How a Zeeman field on N3 polarizes the rest of formaldazine

Formaldazine, C₂H₄N₂, is the planar all-trans zigzag CH₂–N–N–CH₂, numbered 1 to 4 in that order. Its chain bonds lie in the yz plane at ±30° to +y, with the even atoms towards +z, and all its angles are 120°. Its bonds, and their symmetric copies, are C1–N2 = 1.27, N2–N3 = 1.37 and C–H = 1.09 Å. Ĥ is the Coulomb Hamiltonian of 4 π electrons (26 more are frozen) in 4 orbitals: π₁² π₂² of Hartree–Fock (RHF) in cc-pVDZ, and the 2 virtual π combinations closest to the STO-3G space. Its rounded integrals define a finite-basis problem, not the continuum one. Energies are in Eh, with totals counted from E(RHF) = −186.895 Eh. The Fock levels are π₁ −0.539 (36% each on N2 and N3), π₂ −0.380 (29% each on C1 and C4), π₃ 0.194 (36% each on C1 and C4) and π₄ 0.332 (29% each on N2 and N3). Percentages are uncertified weights of orbitals on atoms and, below, of vectors in excitations i → a of the RHF determinant (only the largest are listed).

ψ is the lowest of 12 ¹Ag states (in C₂h), with energy E₀. Let O_b be the π spin S_z on atom b, in Löwdin-orthogonalized projections of the valence STO-3G functions. Adding −εO_a to Ĥ, where a is N3, changes ⟨O_b⟩ by εR_b to first order. Bound R_b, first when b is C4. Bounds are rounded outwards. Widths are taken from the printed bounds; other table entries, intermediate steps and diagnostics use unrounded values.

As an exception, the self-response's ratio to the uncoupled one comes from the printed numbers. Its range is rounded outwards.

R_b = 2⟨f|K⁻¹|g⟩, where K = Ĥ − E₀, and f and g are O_aψ and O_bψ, both triplets. An untimed diagonalization, then verified, supplies ψ and the gap in K ⪰ Δ for each symmetry in which f has a part:
symmetry | states | lowest state | Δ | f consists of | ‖f‖ | ‖g‖ | ⟨f, g⟩
³Ag | 7 | 51% π₂ → π₄ | 0.249 | 51% π₂ → π₄ and 45% π₁ → π₃ | 0.2715 | 0.2715 | −0.0737
³Bu | 8 | 82% π₂ → π₃ | 0.189 | 67% π₁ → π₄ and 28% π₂ → π₃ | 0.304 | 0.3115 | −0.0841

For any x and y, with residuals r = f − Kx and s = g − Ky, J = ⟨f, y⟩ + ⟨x, s⟩ is off by ⟨r|K⁻¹|s⟩. As ‖2K⁻¹ − 1/Δ‖ ≤ 1/Δ, R_b lies in 2J + (⟨r, s⟩ ± ‖r‖‖s‖)/Δ, summed over symmetries (Barnsley–Robinson). With x = y = 0 this is (−0.07370 ± 0.2715×0.2715)/0.249 + (−0.08410 ± 0.3040×0.3115)/0.189 ≈ [−1.54, 0.06]. Taking x = f/ω, with f's mean excitation energy ω = 0.251 and 0.297, and y likewise, gives −1.3790 + (−0.0009530 ± 0.03087×0.03087)/0.249 + (−0.009627 ± 0.1663×0.07116)/0.189 ≈ [−1.51, −1.36]. Later rows make J stationary in larger spaces: the span of O_cψ over all atoms c, or excitations of the determinant. Widths are relative to the uncertified R_b = −1.42.
x and y | dimension | ms | 2J | centre shift | ± | R_b | relative width | R_a
x = y = 0 | 0 | 0.3 | 0 | −0.741 | 0.797 | [−1.54, 0.06] | 113% | [0.00, 1.58]
x ∝ f, y ∝ g | 2 | 0.3 | −1.379 | −0.055 | 0.066 | [−1.51, −1.36] | 11% | [1.20, 1.51]
span of all O_cψ | 3 | 0.6 | −1.4208 | −0.0041 | 0.0077 | [−1.433, −1.417] | 1.1% | [1.355, 1.371]
singles | 4 | 0.3 | −1.19 | −0.501 | 0.516 | [−2.21, −1.17] | 73% | [1.13, 2.10]
up to doubles | 11 | 0.3 | −1.208 | −0.494 | 0.495 | [−2.20, −1.20] | 70% | [1.15, 2.09]

The 3 vectors made from the correlated ψ give an interval 62 times narrower than the 11 excitations of the determinant.

For all atoms, beside the uncertified sum over uncoupled RHF orbitals:
b | bonds from N3 | ⟨f, g⟩ | uncoupled | x ∝ f, y ∝ g | span of all O_cψ | first of all the trial spaces to fix the sign
N3 | 0 | 0.1661 | 0.327 | [1.20, 1.51] | [1.355, 1.371] | x ∝ f, y ∝ g
N2 | 1 | −0.0187 | −0.017 | [−0.33, −0.02] | [−0.189, −0.173] | x ∝ f, y ∝ g
C4 | 1 | −0.1578 | −0.316 | [−1.51, −1.36] | [−1.433, −1.417] | x ∝ f, y ∝ g
C1 | 2 | 0.0104 | 0.006 | [0.18, 0.32] | [0.235, 0.252] | x ∝ f, y ∝ g

The signs provably alternate with the number of bonds. By the best bounds on R_a, the self-response is 4.14 to 4.20 times the uncoupled one.